Bounding an observable with 2-RDM conditions: 8 electrons in 7 orbitals of cyclopropylamine with its N–C2 bond stretched to 2.00 Å

Cyclopropylamine (C₃H₇N, SMILES NC1CC1, with its heavy atoms numbered from the left), with its N–C2 bond stretched from 1.43 to 2.00 Å. Bond lengths in Å: C2–C4 1.51; N–H5 1.01. We keep 8 electrons in 7 localized RHF/cc-pVDZ orbitals, and freeze the other 24. Filled in the mean field: 1 = σ(N–H5), 2 = σ(C2–C4), 3 = σ(N–C2), 4 = sp(N). Empty: 5 = σ*(N–C2), 6 = σ*(C2–C4), 7 = σ*(N–H5).

H = Σ h_pq E_pq + ½ Σ (pq|rs)(E_pq E_rs − δ_qr E_ps), where E_pq = a_p†a_q + b_p†b_q, and a and b annihilate up and down electrons. Our bounds are for this finite model, defined by these rounded integrals, with h_pq = h_qp, (pq|rs) = (qp|rs) = (rs|pq) and all others zero. Repulsion integrals under 15 were replaced by their mean field. All energies are in millihartree.
h11 = −3804, h22 = −2810, h33 = −3412, h44 = −3518, h55 = −3009, h66 = −1974, h77 = −2712, h12 = −6, h13 = −120, h14 = −192, h15 = −51, h17 = −481, h23 = −60, h24 = 16, h25 = 76, h26 = −245, h34 = −140, h35 = −378, h36 = −3, h37 = 3, h45 = −54, h46 = −40, h47 = −54, h56 = 125, h57 = 15, h67 = −11
(11|11) = 771, (11|22) = 202, (11|33) = 428, (11|44) = 521, (11|55) = 404, (11|66) = 202, (11|77) = 677, (22|22) = 663, (22|33) = 329, (22|44) = 203, (22|55) = 385, (22|66) = 605, (22|77) = 193, (33|33) = 550, (33|44) = 459, (33|55) = 529, (33|66) = 332, (33|77) = 402, (44|44) = 737, (44|55) = 442, (44|66) = 208, (44|77) = 501, (55|55) = 565, (55|66) = 394, (55|77) = 382, (66|66) = 603, (66|77) = 194, (77|77) = 659
(13|13) = 25, (14|14) = 34, (15|15) = 22, (17|17) = 166, (25|25) = 18, (26|26) = 148, (34|34) = 31, (35|35) = 169, (37|37) = 17, (45|45) = 29, (47|47) = 32, (56|56) = 23, (57|57) = 17
(11|14) = 17, (11|17) = 54, (11|25) = −15, (11|26) = 23, (11|35) = 144, (11|37) = 24, (11|45) = −15, (11|46) = 20, (11|47) = 35, (11|56) = −19, (22|35) = −106, (22|36) = 31, (22|45) = 15, (22|46) = −15, (33|13) = 32, (33|15) = 25, (33|17) = 90, (33|23) = 19, (33|25) = −23, (33|26) = 69, (33|34) = 27, (33|35) = 40, (33|45) = 27, (44|14) = 40, (44|17) = 135, (44|26) = 30, (44|34) = 21, (44|35) = 157, (44|36) = −21, (44|37) = −18, (44|46) = 30, (44|56) = −15, (44|57) = −29, (55|13) = 21, (55|15) = 20, (55|17) = 93, (55|23) = 16, (55|25) = −17, (55|26) = 95, (55|34) = 20, (55|45) = 23, (66|17) = 16, (66|35) = −110, (66|36) = 25, (66|45) = 16, (66|46) = −15, (77|17) = 19, (77|26) = 21, (77|35) = 134, (77|37) = 18, (77|46) = 19, (77|47) = 27, (77|56) = −16
(13|15) = 22, (13|17) = 16, (14|17) = 16, (14|47) = 23, (15|57) = 15, (17|35) = 57, (23|26) = 17, (25|56) = 17, (26|35) = −41, (34|45) = 28, (37|57) = 15

We want two-sided bounds on A = d1, the probability that σ(N–H5) is doubly occupied, in the lowest singlet. Which conditions matter for it? The variational 2-RDM (two-electron reduced density matrix) lower bound, or bootstrap, is a semidefinite program. Its unknowns are the one- and two-body moments (expectation values), and it minimizes ⟨H⟩ under conditions that the true state meets. The moments that it finds, the minimizer, need not be those of any state. They can be taken real, and averaged over spin rotations. We start with the sum rules ⟨N⟩ = 8, ⟨E_pq N⟩ = 8⟨E_pq⟩ and ⟨S²⟩ = 0, and with ⟨O†O⟩ ≥ 0 for every O that removes two electrons (the P condition), adds two (Q) or moves one (G). To bound A, we minimize ⟨A⟩ or ⟨−A⟩ instead, with the ceiling ⟨H⟩ ≤ −16048.42, which is just above the energy of multireference CISD (up to two electrons moved from 2222000 or 2202200). We build several such CI states with the help of the exact eigenvector, and pick one with a small error. At each step we try further conditions, going on to larger ones, up to a limit, if none gains much. We shortlist them by their results, and from that list keep the cheapest that narrows the range at least half as much as the best. Tables also give the gain in the energy bound.

For orbital 1, say, α1 = a1†a1, β1 = b1†b1, α1′ = 1 − α1, n1 = E11, m1 = 2 − n1, S1 is its spin, and z1, s1 and d1 project on zero, single and double occupation. A configuration lists the number of electrons in each orbital. We compare with a trial state, here the lowest singlet eigenvector, at −16048.878. Its main configurations, with their weights rounded down, are 2222000 94.4%, 2202200 3.3%, 2022020 0.72%, 0222002 0.70%, 1212101 0.24%, 2112110 0.14%. Numbers are computed in floating point unless they are called proved. Proved bounds are rounded outwards. Unproved energies and gains can be off by 1 in their last digit, as we round them so that they add up. Working uses the printed numbers, an expectation value given without working uses the unrounded moments, and a 0 may be a small number rounded.

The trial state has ⟨A⟩ = 0.98949. Adding λA to H, made Hermitian, would change its energy by λ⟨A⟩ − ½χλ² to second order, with χ = 0.0117 per hartree. So actual states with a small extra energy g can shift ⟨A⟩ by about √(2χg). P, Q and G bound the energy by −16051.721, which is g = 3.301 below the ceiling, and that suggests a range of ±0.00879. Diagonalizing H + λA for all λ shows that actual singlet states within that g shift it by −0.01089 and +0.00692 at most.

Step 1. The range is 0.97573 to 0.99593, a width of 0.02020. We always look at the end that is further from the trial state's value. Here that is the lower end, the minimizer of ⟨A⟩. We show a few of the moments, rounded, in units of 10⁻⁴. We mostly pick ones that differ a lot from the trial state's, or that A or a test below depends on.
moment | meaning | trial state | minimizer
d1 | σ(N–H5) doubly occupied | 9895 | 9757
d7 | σ*(N–H5) doubly occupied | 81 | 156
m1 | holes in σ(N–H5) | 181 | 378
n7 | electrons in σ*(N–H5) | 189 | 342
m2n5 | holes in σ(C2–C4) times electrons in σ*(N–C2) | 34 | 196
E71² | a pair from σ(N–H5) to σ*(N–H5) | −1719 | −2259
E51E53 | electrons from σ(N–H5) to σ*(N–C2) and from σ(N–C2) to σ*(N–C2) | 181 | 351
Against the trial state, the minimizer changes the terms of H that move no electrons by +22.44. Among the others, it saves most on moving a pair from σ(N–H5) to σ*(N–H5) (−8.98), then two electrons from σ(N–H5) and σ(N–C2) to σ*(N–C2) and σ*(N–H5) (−4.84).
With K = n5 + n6 + n7 electrons excited, ⟨K(K − 1)⟩/⟨K⟩ would be 1 for double excitations alone. It is 1.05 in the trial state and 1.70 in the minimizer, whose excitations come in larger bunches.

In the first two steps we search separately for broken equations ⟨[H, E_pq]⟩ = 0, and may reserve a numbered test for one of them, even if other kinds of test promise more. To find the other numbered tests, we scan thousands of simple inequalities at the minimizer, and pick a few that it breaks, favouring short ones with a large estimated gain.

(1) An eigenstate's energy doesn't change to first order when σ(N–C2) is rotated into σ(N–H5), so ⟨[H, E13]⟩ = 0. We write out the commutator's largest terms, with the moments as plain numbers, and add the others last.
⟨[H, E13]⟩ = ⟨88 m3 − 147 E51E53 − 88 m1 − 21 m3n5 − 304 E31 + 64 z3 − 125 E31n5 + …⟩ = 88(0.0786) − 147(0.0351) − 88(0.0378) − 21(0.1504) − 304(0.0093) + 64(0.0358) − 125(0.0141) + 3.78 ≈ −3.25, which is impossible.

(2) The spin of σ(N–H5) can couple to σ*(N–H5) only while that holds one electron, and S1·S7 is −¾ in a singlet and ¼ in a triplet. So S1·S7 ≥ −¾ s7.
⟨¾ s7 + S1·S7⟩ = ¾(30) + (−30) = −7.5, which is impossible. The trial state gives 0.9.

(3) An odd number of electrons in σ(C2–C4), σ*(N–C2) and σ*(C2–C4) leaves a net spin. With Y = m2 − n5 − n6 + 1 and T = S2 + S5 + S6, Y + 2Tz is odd, so its square is at least 1, and averaging over rotations gives 3Y² + 4T² ≥ 3.
⟨Y²⟩ = ⟨1 + 3 m2 − n5 − n6 + 2 z2 + 2 d5 + 2 d6 − 2 m2n5 − 2 m2n6 + 2 n5n6⟩ = 10000 + 3(187) − 880 − 198 + 2(89) + 2(386) + 2(83) − 2(196) − 2(355) + 2(107) = 9711
⟨T²⟩ = ⟨¾ s2 + ¾ s5 + ¾ s6 + 2 S2·S5 + 2 S2·S6 + 2 S5·S6⟩ = ¾(10) + ¾(109) + ¾(33) + 2(−8) + 2(−11) + 2(5) = 86
⟨3Y² + 4T² − 3⟩ = 3(9711) + 4(86) − 30000 = −523, which is impossible. The trial state gives 0.3.

Erdahl's T2 condition is ⟨O†O + OO†⟩ ≥ 0 for any sum O of products of a creator followed by two annihilators. The three-body terms cancel. T2′ extends T2 by letting each of its two squares add its own single annihilators, on any of the same orbitals, to O. Braces limit O to some orbitals. Three sets in braces give the orbitals for each of O's three factors. Doublet or quartet limits O to that spin. We can ask that a few orbitals have a positive reduced density matrix, with only the electron numbers and spins that the other orbitals can complete. Its higher moments are new unknowns, shared with any other condition on those orbitals. The Brillouin conditions are ⟨[H, E_pq]⟩ = 0, which holds in any eigenstate.
A condition's cost is its number of Lagrange multipliers: one for an equation or inequality, and r(r + 1)/2 for each spin block with r rows, which makes 3724 for P, Q and G.
To search for good orbitals for a type of condition, we estimate the gains of many choices for the end that we look at, solve with up to three of the most promising, and list the best for that end. Other candidates may just take the orbitals of a numbered test. In all we solve with 15 conditions, and list 8.
condition | cost | energy gain | least ⟨A⟩ | greatest ⟨A⟩ | width
(2) alone | 1 | 0.000 | 0.97590 | 0.99593 | 0.02003
(1) alone | 1 | 0.000 | 0.97590 | 0.99588 | 0.01998
density matrix of {1,7} | 15 | 0.000 | 0.97597 | 0.99591 | 0.01994
Brillouin conditions | 21 | 0.000 | 0.97617 | 0.99585 | 0.01968
T2 on {1,7} | 39 | 0.000 | 0.97597 | 0.99591 | 0.01994
doublet T2 on {5,6,7}†{7}{1,3} | 78 | 0.164 | 0.97635 | 0.99585 | 0.01950
density matrix of {2,5,6} | 105 | 0.506 | 0.97756 | 0.99559 | 0.01803
T2′ on {5,6,7}†{7}{1,3,5} | 451 | 0.223 | 0.97678 | 0.99582 | 0.01904
The Brillouin conditions close 0% of the energy gap, and 3% of the range. We keep the density matrix of {2,5,6}.

Step 2. We look at the lower end, the minimizer of ⟨A⟩.
moment | meaning | trial state | minimizer
d1 | σ(N–H5) doubly occupied | 9895 | 9776
m1 | holes in σ(N–H5) | 181 | 357
n7 | electrons in σ*(N–H5) | 189 | 335
m1n7 | holes in σ(N–H5) times electrons in σ*(N–H5) | 329 | 599
E71² | a pair from σ(N–H5) to σ*(N–H5) | −1719 | −2229
⟨K(K − 1)⟩/⟨K⟩ is 1.47, against 1.05 in the trial state.

(4) An odd number of electrons in σ(N–H5), sp(N) and σ*(N–H5) leaves a net spin. With Y = m1 + m4 − n7 − 1 and T = S1 + S4 + S7, Y + 2Tz is odd, so 3Y² + 4T² ≥ 3.
⟨Y²⟩ = ⟨1 − m1 − m4 + 3 n7 + 2 z1 + 2 z4 + 2 d7 + 2 m1m4 − 2 m1n7 − 2 m4n7⟩ = 10000 − 357 − 62 + 3(335) + 2(132) + 2(21) + 2(151) + 2(28) − 2(599) − 2(68) = 9916
⟨T²⟩ = ⟨¾ s1 + ¾ s4 + ¾ s7 + 2 S1·S4 + 2 S1·S7 + 2 S4·S7⟩ = ¾(92) + ¾(20) + ¾(33) + 2(−5) + 2(−31) + 2(0) ≈ 37
⟨3Y² + 4T² − 3⟩ = 3(9916) + 4(37) − 30000 = −104, which is impossible. The trial state gives 22.

T1 is like T2, but for products of three annihilators.
(5) This tests the amplitude for moving a pair from σ(N–H5) to sp(N) with the T1 operators u = a1b1a7, v = a4b4a7 and w = a3b3a7, writing (u,v) for ⟨u†v + vu†⟩.
(u,u) = ⟨α1β1α7 + α1′β1′α7′⟩ = ⟨½ n7 + z1 − ½ m1n7⟩ = ½(335) + 132 − ½(599) = 0
(v,v) = ⟨α4β4α7 + α4′β4′α7′⟩ = ⟨½ n7 + z4 − ½ m4n7⟩ = ½(335) + 21 − ½(68) = 154.5
(w,w) = ⟨α3β3α7 + α3′β3′α7′⟩ = ⟨½ n7 + z3 − ½ m3n7⟩ = ½(335) + 356 − ½(176) = 435.5
(u,v) = ⟨a4†b4†b1a1⟩ = ⟨½ E41²⟩ = ½(83) = 41.5
(u,w) = ⟨a3†b3†b1a1⟩ = ⟨½ E31²⟩ = ½(143) = 71.5
(v,w) = ⟨a4†b4†b3a3⟩ = ⟨½ E43²⟩ = ½(142) = 71
For O = 10u − 2v − w, (O,O) = 100(0) + 4(154.5) + 435.5 − 40(41.5) − 20(71.5) + 4(71) = −1752.5, which is impossible. The trial state gives 326.

We solve with 24 conditions, and list 10. From a long list like this one we also drop some at random, but never the best of all for that end.
condition | cost | energy gain | least ⟨A⟩ | greatest ⟨A⟩ | width
(5) alone | 1 | 0.192 | 0.97855 | 0.99554 | 0.01699
(4) alone | 1 | 0.019 | 0.97778 | 0.99558 | 0.01780
Brillouin conditions | 21 | 0.001 | 0.97790 | 0.99552 | 0.01762
T1 on {7}{1,3,4}{1,3,4} | 51 | 0.246 | 0.97873 | 0.99548 | 0.01675
density matrix of {1,5,7} | 105 | 0.334 | 0.97868 | 0.99514 | 0.01646
T2′ on {1,5,7}†{1}{5,7} | 192 | 0.177 | 0.97829 | 0.99544 | 0.01715
T1 on {1,3,4,7} | 220 | 0.381 | 0.97900 | 0.99529 | 0.01629
T1 on {1,3,4,5,7} | 875 | 0.712 | 0.98017 | 0.99499 | 0.01482
density matrix of {1,4,5,7} | 902 | 0.833 | 0.98029 | 0.99471 | 0.01442
quartet T2 on {1,3,5,6,7}†{1,3,5,7}{2,3,5,7} | 1275 | 0.607 | 0.97955 | 0.99499 | 0.01544
We keep T1 on {1,3,4,5,7}.

Step 3. We look at the lower end, the minimizer of ⟨A⟩.
moment | meaning | trial state | minimizer
d1 | σ(N–H5) doubly occupied | 9895 | 9802
m1 | holes in σ(N–H5) | 181 | 326
m1n7 | holes in σ(N–H5) times electrons in σ*(N–H5) | 329 | 565
E71² | a pair from σ(N–H5) to σ*(N–H5) | −1719 | −2211
E52n7 | an electron from σ(C2–C4) to σ*(N–C2), times electrons in σ*(N–H5) | −4 | −111
⟨K(K − 1)⟩/⟨K⟩ is 1.36, against 1.05 in the trial state.

(6) This tests the amplitude for moving an electron from σ*(N–C2) to σ*(C2–C4) with the T2 operators u = a6†a1a7, v = a5†a1a7 and w = a5†a4a7.
(u,u) = ⟨α1α6′α7 + α1′α6α7′⟩ = ⟨½ n7 + ¼ m1n6 − ¼ m1n7 − ¼ n6n7 − ⅓ S1·S6 + ⅓ S1·S7 − ⅓ S6·S7⟩ = 3
(v,v) = ⟨α1α5′α7 + α1′α5α7′⟩ = ⟨½ n7 + ¼ m1n5 − ¼ m1n7 − ¼ n5n7 − ⅓ S1·S5 + ⅓ S1·S7 − ⅓ S5·S7⟩ = 16
(w,w) = ⟨α4α5′α7 + α4′α5α7′⟩ = ⟨½ n7 + ¼ m4n5 − ¼ m4n7 − ¼ n5n7 − ⅓ S4·S5 + ⅓ S4·S7 − ⅓ S5·S7⟩ = 136
(u,v) = ⟨a6†a5α1′ − a6†a5α7⟩ = ⟨⅙ E65m1 − ⅙ E65n7 + ⅙ E61E15 + ⅙ E75E67⟩ = −12
(u,w) = ⟨−a4†a6†a5a1⟩ = ⟨−⅙ E41E65 + ⅙ E61E45⟩ = 5
(v,w) = ⟨−a4†a1α5 + a4†a1α7⟩ = ⟨−⅙ E41n5 + ⅙ E41n7 + ⅙ E51E45 − ⅙ E71E47⟩ = 23
For O = 7u + 5v − w, (O,O) = 49(3) + 25(16) + 136 + 70(−12) − 14(5) − 10(23) = −457, which is impossible. The trial state gives 440.

(7) This tests the amplitude for moving an electron from σ(C2–C4) to σ*(N–C2) with the T2 operators u = E52a6, v = n7a6 and w = E32a2.
(u,u) = ⟨n6 + ½ m2n5 − ½ m2n6 − ½ n5n6 − 2 S2·S5⟩ = 186 + ½(77) − ½(340) − ½(69) − 2(−1) = 22
(v,v) = ⟨n7 + 2 d7⟩ = 329 + 2(139) = 607
(w,w) = ⟨½ m3 + z2 − ½ m2m3⟩ = ½(779) + 82 − ½(73) = 435
(u,v) = ⟨E52n7⟩ = −111
(u,w) = ⟨−½ E32E65 − ½ E62E35⟩ = −½(127) − ½(−230) = 51.5
(v,w) = 0
For O = 17u + 3v − 2w, (O,O) = 289(22) + 9(607) + 4(435) + 102(−111) − 68(51.5) − 12(0) = −1263, which is impossible. The trial state gives 4391.

We solve with 35 conditions, and list 10.
condition | cost | energy gain | least ⟨A⟩ | greatest ⟨A⟩ | width
(7) with any coefficients | 6 | 0.011 | 0.98020 | 0.99499 | 0.01479
(6) with any coefficients | 6 | 0.019 | 0.98022 | 0.99498 | 0.01476
Brillouin conditions | 21 | 0.005 | 0.98047 | 0.99491 | 0.01444
T2 on {5,6}†{7}{1,4} | 46 | 0.028 | 0.98026 | 0.99498 | 0.01472
T2 on {3,5,7}†{2,6}{2,7} | 276 | 0.021 | 0.98025 | 0.99499 | 0.01474
T2′ on {2,3,6} | 606 | 0.040 | 0.98024 | 0.99495 | 0.01471
T1 on {1,2,3,4,5,6} | 2695 | 0.471 | 0.98134 | 0.99436 | 0.01302
all of T1 | 6958 | 0.650 | 0.98205 | 0.99416 | 0.01211
quartet T2 | 10878 | 0.740 | 0.98233 | 0.99402 | 0.01169
T2 on {2,3,5,6,7}†{1,2,5,7}{1,2,3,5,6,7} | 15365 | 0.451 | 0.98162 | 0.99455 | 0.01293
We keep T1 on {1,2,3,4,5,6}.

In one more step we solve with 30 conditions, but the one that we would keep narrows the range by only 5%. We stop without it.

For comparison, we add whole conditions to P, Q and G in place of ours.
condition | cost | energy gap | width | width with the Brillouin conditions too
all of T1 | 6958 | 0.987 | 0.01216 | 0.01191
all of T2′ | 74781 | 0.090 | 0.00720 | 0.00708

For the conditions that we kept, the Lagrange multipliers write A and −A as constants plus terms with nonnegative expectation values (sum-of-squares certificates, too long to print). Rounding them and the trial state, checking in exact arithmetic and rounding the result outwards proves 0.98133 ≤ ⟨A⟩ ≤ 0.99437.